Bose–Hubbard model on the chain with third neighbours at fixed chemical potential: moment bootstrap

Each site of the infinite chain with third neighbours (short bonds join i to i + 1, and long bonds i to i + 3) holds any number of bosons, n = b†b. A site has 2 short bonds and 2 long bonds.
H = −Σ_short (b_i†b_j + h.c.) − ¼ Σ_long (b_i†b_j + h.c.) + (3/2) Σ n_i(n_i − 1).
Bound e, the lowest energy per site over all particle numbers.

Bounds and proved ranges are rounded outwards (lower ends down, upper ends up). Gaps come from the rounded bounds.

For a first lower bound, dropping (b_i − b_j)†(b_i − b_j) ≥ 0 from every bond leaves (3/2)n(n − 1) − (5/2)n on each site. For n = 0, 1, 2, … this convex function starts 0, −5/2, −2, 3/2, so e ≥ −5/2.

Trial states give the upper bounds −1.4327 from a mean-field product with ⟨n⟩ = 1.08 and |⟨b⟩| = 0.98; −1.4798 from a product of clusters of 4 sites; −1.5084, −1.5216, −1.5246 and −1.5246 from matrix-product states of bond dimension 2, 4, 8 and 12.

The bootstrap works with the moments of a large periodic lattice's ground state, which stays a ground state when averaged over the space group, complex conjugation and the global phase. Let 1 be a neighbour of site 0 across a short bond and 2 be a neighbour across a long bond, and average over the choices. Then
e = (3/2)⟨b†²b²⟩ − 2⟨b₀†b₁⟩ − ½⟨b₀†b₂⟩.
Minimizing this under constraints that the ground state obeys gives a lower bound. For any operators O, the matrix ⟨O†O′⟩ is positive (positivity), and ⟨[H, O]⟩ = 0 (stationarity). As no O can lower the energy, the matrix G(O, O′) = ½⟨O†[H, O′] + O′†[H, O]⟩ is positive too (stability). For example,
G(b, b) = −3⟨b†²b²⟩ + 2⟨b₀†b₁⟩ + ½⟨b₀†b₂⟩
G(b†, b†) = 6⟨n⟩ + 3⟨b†²b²⟩ − 2⟨b₀†b₁⟩ − ½⟨b₀†b₂⟩
G(n, n) = 2⟨b₀†b₁⟩ + ½⟨b₀†b₂⟩
G(b², b²) = −3⟨b†²b²⟩ − 6⟨b†³b³⟩ + 4⟨b₀†²b₀b₁⟩ + ⟨b₀†²b₀b₂⟩
G(b†b², b†b²) = −3⟨b†²b²⟩ − 9⟨b†³b³⟩ − 3⟨b†⁴b⁴⟩ + 4⟨b₀†²b₀b₁⟩ + ⟨b₀†²b₀b₂⟩ + 2⟨b₀†³b₀²b₁⟩ + ½⟨b₀†³b₀²b₂⟩
G(b†², b†²) = 6 + 48⟨n⟩ + 39⟨b†²b²⟩ + 6⟨b†³b³⟩ − 8⟨b₀†b₁⟩ − 2⟨b₀†b₂⟩ − 4⟨b₀†²b₀b₁⟩ − ⟨b₀†²b₀b₂⟩
G(b, b†b²) = −3⟨b†²b²⟩ − 3⟨b†³b³⟩ + 2⟨b₀†²b₀b₁⟩ + ½⟨b₀†²b₀b₂⟩

The first rung is positivity for the operators 1, b₀², b₀³, and b, b† and n on site 0 and its 4 neighbours. Later rungs add stationarity and stability, which grow with the moments in use, and these groups of operators with their adjoints (not counting any that the first rung has):
hops (8 operators): b_i†b_j, n_j on bonds at site 0
far (48 operators): b within five steps
two-step (24 operators): b_i†b_k for two-step paths that contain site 0
cubics (42 operators): b_i, n_i b_i, n_i b_j, b_i†b_j² on the hops' bonds
pairs (17 operators): b_i², b_i b_j there
quartics (25 operators): b_i†²b_i², b_i†²b_i b_j, n_i n_j there
integers: ⟨O†(n₀ − m)(n₀ − m − 1)O′⟩ is positive, for m = 0…3 and O of degree 2 or less
Each dual certificate is checked in interval arithmetic. Its residual is controlled by a priori bounds ⟨b†ᵏbᵏ⟩ ≤ 1.9, 1.6, 1.9, 2.6, … for k = 1, 2, …, which follow from G(bᵏ, bᵏ) ≥ 0.

Each row keeps the earlier constraints. Where there was a choice, the first column shows the gap that each candidate would leave, and the best was taken. Gaps to −1.5246 are relative to the size of the best trial state's hopping energy, which is 2.49.
gap if added | added | moments | largest matrix | e ≥ | gap | seconds (other candidates excluded)
– | first rung | 13 | 6 | −2.6667 | 46% | 0.03
– | stationarity and stability | 21 | 6 | −2.6667 | 46% | 0.03
hops 8.8%, far 46%, two-step 22%, cubics 11%, pairs 46%, quartics 36%, integers 39% | hops | 121 | 14 | −1.7429 | 8.8% | 0.1
far 8.5%, two-step 5.9%, cubics 5.0%, pairs 6.8%, quartics 4.6%, integers 8.8% | quartics | 295 | 39 | −1.6386 | 4.6% | 0.2
far 4.5%, two-step 2.4%, cubics 3.9%, pairs 4.6%, integers 4.4% | two-step | 643 | 63 | −1.5850 | 2.4% | 1
far 2.3%, cubics 2.0%, pairs 2.2%, integers 2.4% | cubics | 965 | 63 | −1.5738 | 2.0% | 3
far 1.3%, pairs 2.0%, integers 2.0% | far | 1623 | 63 | −1.5558 | 1.3% | 10
pairs 1.2%, integers 1.2% | pairs | 1623 | 63 | −1.5556 | 1.2% | 11
– | integers | 1653 | 63 | −1.5553 | 1.2% | 12
The last rung has 202 stationarity equations. Its gap is 4.8%* without quartics, 4.0% without stability, 2.2% without two-step, 2.1% without cubics, 2.0% without hops, 1.9% without far, 1.3% without stationarity and still 1.2% without integers or without pairs. An asterisk means that the solver stalled short of the optimum, and the entry is the best that was certified with those constraints or some of them.

Some optimal moments of the first and last rungs follow. They are uncertified, and quantities at an optimum use their unrounded values. Extremizing a moment on the last rung, with the energy held below the best trial state's, proves a range for it. A dash marks a first-rung moment that isn't in e, or a range that wasn't calculated.
moment | first rung | last rung | proved range
⟨n⟩ | 1.33 | 1.11 | 1.03 to 1.19
⟨b†²b²⟩ | 0.44 | 0.63 | 0.52 to 0.76
⟨b₀†b₁⟩ | 1.33 | 1.01 | 0.93 to 1.08
⟨b₀†b₂⟩ | 1.333 | 0.954 | –
⟨n₀n₁⟩ | – | 1.101 | –
⟨b†³b³⟩ | – | 0.179 | –
At the last optimum, G(b, b†b²)² ≤ G(b, b) G(b†b², b†b²) reads 0.464² ≤ 0.611 × 1.10. The density is strictly between 1 and 2, which excludes a Mott insulator of integer filling. Maximizing e under the same constraints, with no trial state, gives e ≤ −0.3781. In all, −1.5553 ≤ e ≤ −1.5246. Fitted to the last rung's moments, the operator A ≈ b₀ + 0.58n₀b₀ − 0.55 Σ_short b_j − 0.11 Σ_long b_j + 0.027n₀ Σ_short b_j + 0.0027n₀ Σ_long b_j − 0.1 Σ_short n_j b_j − 0.02 Σ_long n_j b_j has ⟨A†A⟩ = 0.0018 before rounding, against 1.1 for its first term alone, so its square is a nearly tight constraint.

With stationarity, stability, hops, quartics and two-step added, at other chemical potentials:
coefficient of Σ n | e ≥ | trial state's e | ⟨n⟩
3/2 | −0.331 | −0.292 | 0.37 to 0.66
3/4 | −0.858 | −0.801 | 0.62 to 0.96
−3/4 | −2.518 | −2.451 | 1.15 to 1.50
−3/2 | −3.651 | −3.576 | 1.41 to 1.76